The 5gφ level of He⁺ beside an antiproton at R = 15 bohr

An electron in ℝ³ has H = −½Δ − 2/r_A + 1/r_B in atomic units, with A and B fixed 15 apart. In ξ = (r_A+r_B)/15 and η = (r_B−r_A)/15, 5gφ has axial angular momentum m = 3, no node in ξ and one node in η. We enclose the 5gφ eigenvalue E.

Bounds are rounded outwards (lower ones down, upper ones up). Gaps and percentages come from the printed numbers, unless stated otherwise.

At R = 0 the level is the 5g state of charge 1, at −1/50. At large R, 5gφ becomes A's n = 5 parabolic state with n₁ = 0, n₂ = 1, at −2/25.

With E = −(2/225)p², 2r_Ar_B(H−E) splits into
X = −∂(ξ²−1)∂ + 9/(ξ²−1) + p²(ξ²−1) − 15ξ on ξ > 1 and Y = −∂(1−η²)∂ + 9/(1−η²) + p²(1−η²) − 45η on |η| < 1.
Let α be X's lowest eigenvalue, and β Y's second. Both grow with p, and they cancel at the p of 5gφ. So any p and λ with α ≥ λ ≥ −β prove E ≥ −(2/225)p², and the reverse inequalities prove the reverse.

For a lower bound take p = 1.8 and λ = −13.55, and put ν = 15/2p = 25/6 and x = 3.6(ξ−1). Expand in Laguerre functions, f = x^(3/2) e^(−x/2) Σ cₖLₖ⁽³⁾(x), whose squared norms go as the binomials C(k+3,3). X is the diagonal 7.2(k+2) − ν(ν−1) − 15, plus D†D with D = x d/dx + x/2 − 19/6, minus 16.2/(x+7.2). D†D is a sum of squares that link neighbouring k. The last term is −9/4 plus more squares, since f²x/(x+7.2) is the minimum of (f−d)² + xd²/7.2 over a second series d with coefficients dₖ. Dropping the squares that reach k ≥ 2 can only lower X + 13.55. It leaves a diagonal tail ≥ 11.9 and this form, exact in the proof and rounded here:
−2.494c₀² + 18.82c₁² + (1.667c₀ + 4c₁)² + 2.25(c₀ − d₀)² + 9(c₁ − d₁)² + 1.25(d₀ − d₁)².
Gaussian elimination, here and below on the exact form, gives the pivots 3.50 (d₀), 1.09 (c₀), 9.21 (d₁), 1.13 (c₁). Each negative one counts an eigenvalue under λ, and with no negative pivot, α ≥ −13.55.

On series Σ (2l+1)uₗPₗ⁽³⁾(η) of associated Legendre functions, Y − 13.55 has the form Σ C(l+3,6)[(2l+1)(l²+l−58.55)uₗ² + 45(l+4)(uₗ−uₗ₊₁)² + 3.24(l+4)(l+5)(uₗ−uₗ₊₂)²/(2l+3)]. Dropping the squares that reach l ≥ 10 leaves a tail ≥ 51.45 and this symmetric 7×7 band matrix:
l | diagonal | to l+1 | to l+2 | pivot
3 | 9.31 | −315 | −20.16 | 9.31
4 | 554.8 | −2520 | −148.5 | −10103
5 | 5715 | −11340 | −628.1 | 6686
6 | 33212 | −37800 | −1996 | 14140
7 | 139629 | −103950 | −5283 | 32767
8 | 461062 | −249480 | – | 95287
9 | 806899 | – | – | 57197
With one negative pivot, β ≥ 13.55 and E ≥ −(2/225)(1.8)² ≥ −0.02880.

For an upper bound keep every square, but set the coefficients with k ≥ 2 or l ≥ 10 to zero, which can only raise α and β. At p = 1.785, λ = −13.7 and ν = 500/119, X + 13.7 gives
−2.722c₀² + 17.67c₁² + (1.702c₀ + 4c₁)² + 4(0.7017c₁)² + 2.25(c₀ − d₀)² + 9(c₁ − d₁)² + 1.261(d₀ − d₁)² + 6.303d₁²,
which is about −1.6 at (d₀, c₀, d₁, c₁) = (4, 6, 0, −1), so α < −13.7. Y − 13.7 gives Σ C(l+3,6)[(2l+1)(l²+l−58.7)uₗ² + 45(l+4)(uₗ−uₗ₊₁)² + 3.186225(l+4)(l+5)(uₗ−uₗ₊₂)²/(2l+3)]:
l | diagonal | to l+1 | to l+2 | pivot
3 | 7.925 | −315 | −19.83 | 7.93
4 | 542.9 | −2520 | −146.0 | −11977
5 | 5658 | −11340 | −617.6 | 6522
6 | 33012 | −37800 | −1963 | 13437
7 | 139058 | −103950 | −5195 | 26554
8 | 471937 | −249480 | – | 19052
9 | 1.370×10⁶ | – | – | −2.48×10⁶
With 2 negative pivots, β < 13.7 and E < −0.02832.

Keeping N Laguerre and L Legendre terms, and tuning p, gives these bounds on E. The spreads are the distances between the two bounds on α, and on β, at the true p.
N | L | α spread | β spread | lower | upper | gap/(−E) | time
0 | 0 | – | – | −0.255 | none | – | 7 ms
2 | 3 | 0.06 | 25 | −0.0776 | −0.0194 | 204% | 8 ms
2 | 5 | 0.06 | 7 | −0.0396 | −0.0275 | 42% | 8 ms
2 | 7 | 0.06 | 0.1 | −0.02874 | −0.02850 | 0.84% | 7 ms
3 | 9 | 0.0001 | 0.0003 | −0.02854127 | −0.02854068 | 0.0021% | 7 ms
4 | 11 | 2×10⁻⁶ | 3×10⁻⁷ | −0.0285407557 | −0.0285407525 | 1.1×10⁻⁵% | 8 ms
5 | 13 | 8×10⁻⁸ | 1×10⁻¹⁰ | −0.02854075357 | −0.02854075345 | 4.2×10⁻⁷% | 9 ms
The first row, with no squares, solves 8p + 7.5/p − 56.25/p² = 42.25. With long cuts but one whole group of squares omitted, the bound is −0.142 without 45(1−η) (398% too low), −0.0326 without p²(1−η²) (14% too low), −0.0308 without D†D (7.9% too low) and −0.0299 without the differences of the dₖ (4.8% too low).

Uncertified, the eigenfunctions of X and Y for 5gφ have ⟨ξ⟩ = 2.507, ⟨ξ²⟩ = 6.778, ⟨η⟩ = 0.395 and ⟨η²⟩ = 0.272. So ⟨1/r_A⟩ = (2/15)(2.507 + 0.395)/(6.778 − 0.272) = 0.0595, ⟨1/r_B⟩ = (2/15)(2.507 − 0.395)/(6.778 − 0.272) = 0.0433. Their unrounded values give ⟨−½Δ⟩ = 0.0471 and, by the virial theorem, dE/dR = −0.0012.

Changing the number of ξ nodes from 0, cuts that reach a gap of 0.01% before rounding give:
level | ξ, η nodes | p | N | L | E
5gφ | 0, 1 | 1.8 | 3 | 9 | [−0.028542, −0.028540]
6gφ | 1, 1 | 1.4 | 4 | 9 | [−0.018537, −0.018535]
7gφ | 2, 1 | 1.2 | 6 | 9 | [−0.013015, −0.013014]
8gφ | 3, 1 | 1.0 | 10 | 8 | [−0.0096428, −0.0096418]
9gφ | 4, 1 | 0.91 | 16 | 8 | [−0.0074310, −0.0074304]
Written as −1/(2(n−δ)²), their midpoints have the quantum defects δ ≈ 0.814, 0.806, 0.802, 0.799 and 0.797.